Three Coulomb attractions of strengths 2, 6 and 3 between masses 1, 4 and 4

In the 3D continuum (ħ = 1), three particles with masses 1, 4 and 4 have
H = p₁²/2 + p₂²/8 + p₃²/8 − 2/r₁₂ − 6/r₁₃ − 3/r₂₃.
E is the bottom of the spectrum at zero total momentum, with no exchange symmetry imposed.

Final and intermediate bounds are rounded outwards (lower ones down, upper ones up), with their coefficients rounded in the safe direction and the minima after the result to the nearest. Gaps come from the printed bounds.

1. Pairs. If the momentum k is conjugate to a separation r, then ak² − g/r is a hydrogen atom, so at least −g²/(4a). A sum of such terms is at least the sum of their minima. If each particle splits its kinetic energy equally among its pairs, they get a = 5/16, 5/16, 1/8, and E ≥ −(4/(5/16) + 36/(5/16) + 9/(1/8))/4 = −50.

2. Pairs at zero total momentum. Each of these momenta is conjugate to its pair's separation, and is squared using p₁ + p₂ + p₃ = 0:
k₁₂ = 2p₁/3 − p₂/3, k₁₂² = 2p₁²/3 + p₂²/3 − 2p₃²/9
k₁₃ = 0.8p₁ − p₃/5, k₁₃² = 0.8p₁² − 0.16p₂² + p₃²/5
k₂₃ = 2p₂/3 − p₃/3, k₂₃² = −2p₁²/9 + 2p₂²/3 + p₃²/3
The kinetic energy is at least 81k₁₂²/392 + 25k₁₃²/49 + 81k₂₃²/392, term by term:
p₁²: (2/3)(81/392) + 0.8·(25/49) − (2/9)(81/392) = 1/2
p₂²: (1/3)(81/392) − 0.16·(25/49) + (2/3)(81/392) = 1/8
p₃²: −(2/9)(81/392) + 0.2·(25/49) + (1/3)(81/392) = 1/8
So E ≥ −(4/(81/392) + 36/(25/49) + 9/(81/392))/4 ≥ −33.37.

3. Local energy. The positive ψ = exp(−1.6r₁₂ − 4.8r₁₃ − 6r₂₃) cancels every 1/r, and by Barta's inequality E is at least the least value of
Hψ/ψ = −1.6 − 14.4 − 9 − 7.68·cos θ₁ − 2.4·cos θ₂ − 7.2·cos θ₃,
where θᵢ is the triangle's angle at i. With unit vectors eᵢ along the opposite sides, taken round the triangle, Σ wᵢ cos θᵢ = w₁w₂w₃(Σ 1/wᵢ² − |Σ eᵢ/wᵢ|²)/2. Here that vector's length is at least 5/12 − 25/192 − 5/36 ≥ 0, so the cosine terms are largest on a line with particle 2 in the middle, where they give 7.68 + 7.2 − 2.4 = 12.48. So E ≥ −37.48.

4. A trial state. Any state's mean energy bounds E from above. Put r₁₂ = x + y, r₁₃ = x + z, r₂₃ = y + z, with volume r₁₂r₁₃r₂₃ dx dy dz. For the weight exp(−αx − βy − γz), let Π = αβγ. In units of 1/Π³, the overlap (the integral of 1) is 2(α + β + γ)(αβ + αγ + βγ) − 4Π, and the integral of 1/r₁₂ is 2α²β² + (α + β + γ)Π. By parts, ψ = e^(−F) has ⟨p²⟩ = ⟨∇²F⟩/2. Take ψ = exp(−r₁₂/2 − r₁₃ − 3r₂₃/2).
ψ² has (α, β, γ) = (3, 4, 5), Π = 60 and overlap 2·12·47 − 4·60 = 888. 1/r₁₂ gives 2·12² + 720 = 1008, 1/r₁₃ gives 2·15² + 720 = 1170 and 1/r₂₃ gives 2·20² + 720 = 1520.
Then p₁² gives (1/2)·1008 + 1170 = 1674, p₂² gives (1/2)·1008 + (3/2)·1520 = 2784 and p₃² gives 1170 + (3/2)·1520 = 3450. The kinetic energy is (1/2)·1674 + (1/8)·2784 + (1/8)·3450 = 6465/4 and the net attraction is 2·1008 + 6·1170 + 3·1520 = 13596.
Multiplying the exponents by λ gives ⟨H⟩ ≤ 1.8202λ² − 15.310λ. At λ ≈ 4.206, E ≤ −15.310²/(4·1.8202) ≤ −32.19.

Result: −33.37 ≤ E ≤ −32.19. Relative to the trial state's total binding, 32.19, the gaps are 55.3% (equal shares), 3.7% (tuned shares) and 16.4% (local energy). A large basis gives −32.26 (uncertified), 1.11 above the lower bound and 0.07 below the upper.

Since ⟨k²⟩ ≥ ⟨1/r⟩², step 2 also shows that the true ground state has Σ a(⟨1/r⟩ − g/(2a))² ≤ 33.37 − 32.19 = 1.18. Hence
⟨1/r₁₂⟩ lies within √(1.18/(81/392)) of 2/(2·(81/392)), so between 2.44 and 7.23; the trial state has 4.77.
⟨1/r₁₃⟩ lies within √(1.18/(25/49)) of 6/(2·(25/49)), so between 4.35 and 7.41; the trial state has 5.54.
⟨1/r₂₃⟩ lies within √(1.18/(81/392)) of 3/(2·(81/392)), so between 4.86 and 9.65; the trial state has 7.20.

Second case. Three particles with masses 1, 4 and 4 have
H = p₁²/2 + p₂²/8 + p₃²/8 − 3/r₁₂ − 4/r₁₃ − 6/r₂₃.

1. Pairs. If each particle splits its kinetic energy equally among its pairs, they get a = 5/16, 5/16, 1/8, and E ≥ −(9/(5/16) + 16/(5/16) + 36/(1/8))/4 = −92.

2. Pairs at zero total momentum.
k₁₂ = 0.9p₁ − p₂/10, k₁₂² = 0.9p₁² + p₂²/10 − 0.09p₃²
k₁₃ = 0.9p₁ − p₃/10, k₁₃² = 0.9p₁² − 0.09p₂² + p₃²/10
k₂₃ = 0.53p₂ − 0.47p₃, k₂₃² = −0.2491p₁² + 0.53p₂² + 0.47p₃²
The kinetic energy is at least 0.271k₁₂² + 0.351k₁₃² + 0.243k₂₃², term by term:
p₁²: 0.9·0.271 + 0.9·0.351 − 0.2491·0.243 ≤ 1/2
p₂²: 0.1·0.271 − 0.09·0.351 + 0.53·0.243 ≤ 1/8
p₃²: −0.09·0.271 + 0.1·0.351 + 0.47·0.243 ≤ 1/8
So E ≥ −(9/0.271 + 16/0.351 + 36/0.243)/4 ≥ −56.74.

3. Local energy. The positive ψ = exp(−2.4r₁₂ − 3.2r₁₃ − 12r₂₃) cancels every 1/r, and by Barta's inequality E is at least the least value of
Hψ/ψ = −3.6 − 6.4 − 36 − 7.68·cos θ₁ − 7.2·cos θ₂ − 9.6·cos θ₃,
where θᵢ is the triangle's angle at i. Dropping the square leaves (9.6·7.68/7.2 + 9.6·7.2/7.68 + 7.68·7.2/9.6)/2 = 25/2. So E ≥ −58.5.

4. A trial state. Take ψ = exp(−r₁₂/2 − r₁₃/2 − 2r₂₃).
ψ² has (α, β, γ) = (2, 5, 5), Π = 50 and overlap 2·12·45 − 4·50 = 880. 1/r₁₂ gives 2·10² + 600 = 800, 1/r₁₃ gives 2·10² + 600 = 800 and 1/r₂₃ gives 2·25² + 600 = 1850.
Then p₁² gives (1/2)·800 + (1/2)·800 = 800, p₂² gives (1/2)·800 + 2·1850 = 4100 and p₃² gives (1/2)·800 + 2·1850 = 4100. The kinetic energy is (1/2)·800 + (1/8)·4100 + (1/8)·4100 = 1425 and the net attraction is 3·800 + 4·800 + 6·1850 = 16700.
Multiplying the exponents by λ gives ⟨H⟩ ≤ 1.6194λ² − 18.977λ. At λ ≈ 5.859, E ≤ −18.977²/(4·1.6194) ≤ −55.59.

Result: −56.74 ≤ E ≤ −55.59. Relative to the trial state's total binding, 55.59, the gaps are 65.5% (equal shares), 2.1% (tuned shares) and 5.2% (local energy). A large basis gives −55.64 (uncertified).

In the trial state at λ = 5.859, ⟨p₁²⟩ ≈ 31.207, ⟨p₂²⟩ ≈ 159.94 and ⟨p₃²⟩ ≈ 159.94. The pair terms of step 2 then average:
12: 0.271·29.686 − 3·5.3264 ≈ −7.93, against the minimum −8.30
13: 0.351·29.686 − 4·5.3264 ≈ −10.89, against the minimum −11.40
23: 0.243·152.17 − 6·12.317 ≈ −36.92, against the minimum −37.04

Third case. Three particles with masses 1, 4 and 4 have
H = p₁²/2 + p₂²/8 + p₃²/8 − 3/r₁₂ − 6/r₁₃ − 2/r₂₃.

1. Pairs. If each particle splits its kinetic energy equally among its pairs, they get a = 5/16, 5/16, 1/8, and E ≥ −(9/(5/16) + 36/(5/16) + 4/(1/8))/4 = −44.

2. Pairs at zero total momentum.
k₁₂ = 0.57p₁ − 0.43p₂, k₁₂² = 0.57p₁² + 0.43p₂² − 0.2451p₃²
k₁₃ = 0.72p₁ − 0.28p₃, k₁₃² = 0.72p₁² − 0.2016p₂² + 0.28p₃²
k₂₃ = 2p₂/3 − p₃/3, k₂₃² = −2p₁²/9 + 2p₂²/3 + p₃²/3
The kinetic energy is at least 0.289k₁₂² + 0.513k₁₃² + 0.156k₂₃², term by term:
p₁²: 0.57·0.289 + 0.72·0.513 − (2/9)·0.156 ≤ 1/2
p₂²: 0.43·0.289 − 0.2016·0.513 + (2/3)·0.156 ≤ 1/8
p₃²: −0.2451·0.289 + 0.28·0.513 + (1/3)·0.156 ≤ 1/8
So E ≥ −(9/0.289 + 36/0.513 + 4/0.156)/4 ≥ −31.74.

3. Local energy. The positive ψ = exp(−2.4r₁₂ − 4.8r₁₃ − 4r₂₃) cancels every 1/r, and by Barta's inequality E is at least the least value of
Hψ/ψ = −3.6 − 14.4 − 4 − 11.52·cos θ₁ − 2.4·cos θ₂ − 4.8·cos θ₃,
where θᵢ is the triangle's angle at i. With unit vectors eᵢ along the opposite sides, taken round the triangle, Σ wᵢ cos θᵢ = w₁w₂w₃(Σ 1/wᵢ² − |Σ eᵢ/wᵢ|²)/2. Here that vector's length is at least 5/12 − 25/288 − 5/24 ≥ 0, so the cosine terms are largest on a line with particle 2 in the middle, where they give 11.52 + 4.8 − 2.4 = 13.92. So E ≥ −35.92.

4. A trial state. Take ψ = exp(−3r₁₂/2 − 5r₁₃/2 − 3r₂₃).
ψ² has (α, β, γ) = (8, 9, 11), Π = 792 and overlap 2·28·259 − 4·792 = 11336. 1/r₁₂ gives 2·72² + 22176 = 32544, 1/r₁₃ gives 2·88² + 22176 = 37664 and 1/r₂₃ gives 2·99² + 22176 = 41778.
Then p₁² gives (3/2)·32544 + (5/2)·37664 = 142976, p₂² gives (3/2)·32544 + 3·41778 = 174150 and p₃² gives (5/2)·37664 + 3·41778 = 219494. The kinetic energy is (1/2)·142976 + (1/8)·174150 + (1/8)·219494 = 241387/2 and the net attraction is 3·32544 + 6·37664 + 2·41778 = 407172.
Multiplying the exponents by λ gives ⟨H⟩ ≤ 10.647λ² − 35.918λ. At λ ≈ 1.687, E ≤ −35.918²/(4·10.647) ≤ −30.29.

Result: −31.74 ≤ E ≤ −30.29. Relative to the trial state's total binding, 30.29, the gaps are 45.3% (equal shares), 4.8% (tuned shares) and 18.6% (local energy). A large basis gives −30.40 (uncertified).

In the trial state at λ = 1.687, ⟨p₁²⟩ ≈ 35.895, ⟨p₂²⟩ ≈ 43.721 and ⟨p₃²⟩ ≈ 55.105. The pair terms of step 2 then average:
12: 0.289·25.754 − 3·4.8431 ≈ −7.09, against the minimum −7.79
13: 0.513·32.460 − 6·5.6051 ≈ −16.98, against the minimum −17.54
23: 0.156·39.539 − 2·6.2173 ≈ −6.27, against the minimum −6.41